Ground-state energy in 12 dimensions of matter with the softened repulsion 1/(r² + 1)⁸

Identical classical particles lie in 12 dimensions at mean density 1, with the pair energy v(r) = 1/(r² + 1)⁸. Bound e₀, the infimum of the energy per particle e over all periodic configurations, with any cell and any number of particles in it.

Bounds are rounded outwards (lower ones down, upper ones up). Gaps come from the printed bounds, and shares of the slack are rounded so that they add up.

The potential is a mixture of Gaussians, v = ∫ exp(−τr²) dμ with dμ = τ⁷ exp(−τ) dτ/Γ(8). Each is positive and has a positive transform, so it contributes at least the larger of 0 and [(π/τ)⁶ − 1]/2. So split v at τ = π into the narrow part s and the wide part w, with ŵ(k) = ∫₀^π (π/τ)⁶ exp(−π²k²/τ) dμ. Poisson summation gives
e = b + ½ Σ n s(r) + ½ Σ m ŵ(k),
where n is the mean number of partners at distance r, m ≥ 0 is the Bragg intensity at |k| > 0 (1 for each reciprocal vector of a lattice), and transforms use exp(−2πik·x). Both sums are nonnegative, as in Onsager's argument, so e₀ ≥ b = [ŵ(0) − w(0)]/2 ≈ (0.1566121 − 0.0152624)/2, which rounds down to 0.0706748.

Crystals, with both sums taken over all shells and their tails bounded:
crystal | first two r (n) | ½ Σ n s | first two k (m) | ½ Σ m ŵ | e, at most
Coxeter–Todd | 1.52 (756), 1.861 (4032) | 0.00534 | 1.52 (756), 1.861 (4032) | 0.00325 | 0.07927
D₁₂⁺ | 1.414 (264), 1.732 (2048) | 0.00675 | 1.414 (264), 1.732 (2048) | 0.00391 | 0.08134
D₁₂ | 1.335 (264), 1.888 (7944) | 0.013643 | 1.059 (24), 1.498 (264) | 0.009414 | 0.09374
D₁₂* | 1.059 (24), 1.498 (264) | 0.02191 | 1.335 (264), 1.888 (7944) | 0.00727 | 0.09986
ℤ¹² | 1 (24), 1.414 (264) | 0.03961 | 1 (24), 1.414 (264) | 0.01605 | 0.12634

The sums can't both be small. For any radial Schwartz function g, Σ n g(r) − Σ m ĝ(k) = ĝ(0) − g(0), so g ≤ s and ĝ ≥ −ŵ give Cohn and Kumar's bound e₀ ≥ b + [ĝ(0) − g(0)]/2. One shell, the same in r and k, satisfies this identity for every cubic in x = πr² times e⁻ˣ if x² − 12x + 28 = 0 and n = m = eˣ/((1/3)x − 1). The larger root is x = 8.828, so r = 1.6764 and n = 3513. A cubic can thus gain at most (3513/2)(2.045×10⁻⁶ + 1.333×10⁻⁶), which rounds up to 0.00594. With x = πr² and y = πk², the transform takes x, x², x³ times e⁻ˣ to 6 − y, 42 − 14y + y², 336 − 168y + 24y² − y³ times e⁻ʸ. So
g = (−0.00261 + 0.000434x + 0.000758x² − (6.75×10⁻⁵)x³) e⁻ˣ has
ĝ = (0.00915 + 0.000294y − 0.000862y² + (6.75×10⁻⁵)y³) e⁻ʸ.
Interval arithmetic proves both inequalities for this pair, which gains 0.00588: e₀ ≥ 0.0765.

Optimized polynomials, verified in the same way. Gaps are relative to the correlation energy, 0.01611, by which the upper bound undercuts the 0.09538 of uncorrelated particles. The shells (uncertified) are the first with a weight over 0.001 in the relaxed optimum, the cheapest n, m ≥ 0 that obey Poisson's formula to that degree. No configuration need have them.
degree | r (n) | k (m) | lower bound | gap | seconds
3 | 1.676 (3513) | 1.676 (3513) | 0.07660 | 17% | 0.07
7 | 1.611 (1930), 2.229 (6.98×10⁴) | 1.611 (1930), 2.229 (6.98×10⁴) | 0.07777 | 9.3% | 0.1
11 | 1.595 (1646), 2.153 (3.92×10⁴) | 1.595 (1646), 2.153 (3.92×10⁴) | 0.07806 | 7.5% | 0.1
19 | 1.589 (1551), 2.123 (3.07×10⁴) | 1.589 (1551), 2.123 (3.07×10⁴) | 0.07816 | 6.9% | 0.1
31 | 1.588 (1540), 2.119 (29684) | 1.588 (1540), 2.119 (29684) | 0.07817 | 6.8% | 0.3
So 0.07817 ≤ e₀ ≤ 0.07927.

On the Coxeter–Todd crystal, the slack n (s − g)/2 or m (ŵ + ĝ)/2 of the last g is shared as 21.5% at r = 1.52, 28.5% at r = 1.861, 0.4% at r = 2.149, 17.2% at k = 1.52, 25.8% at k = 1.861, 0.4% at k = 2.149 and 6.2% farther out.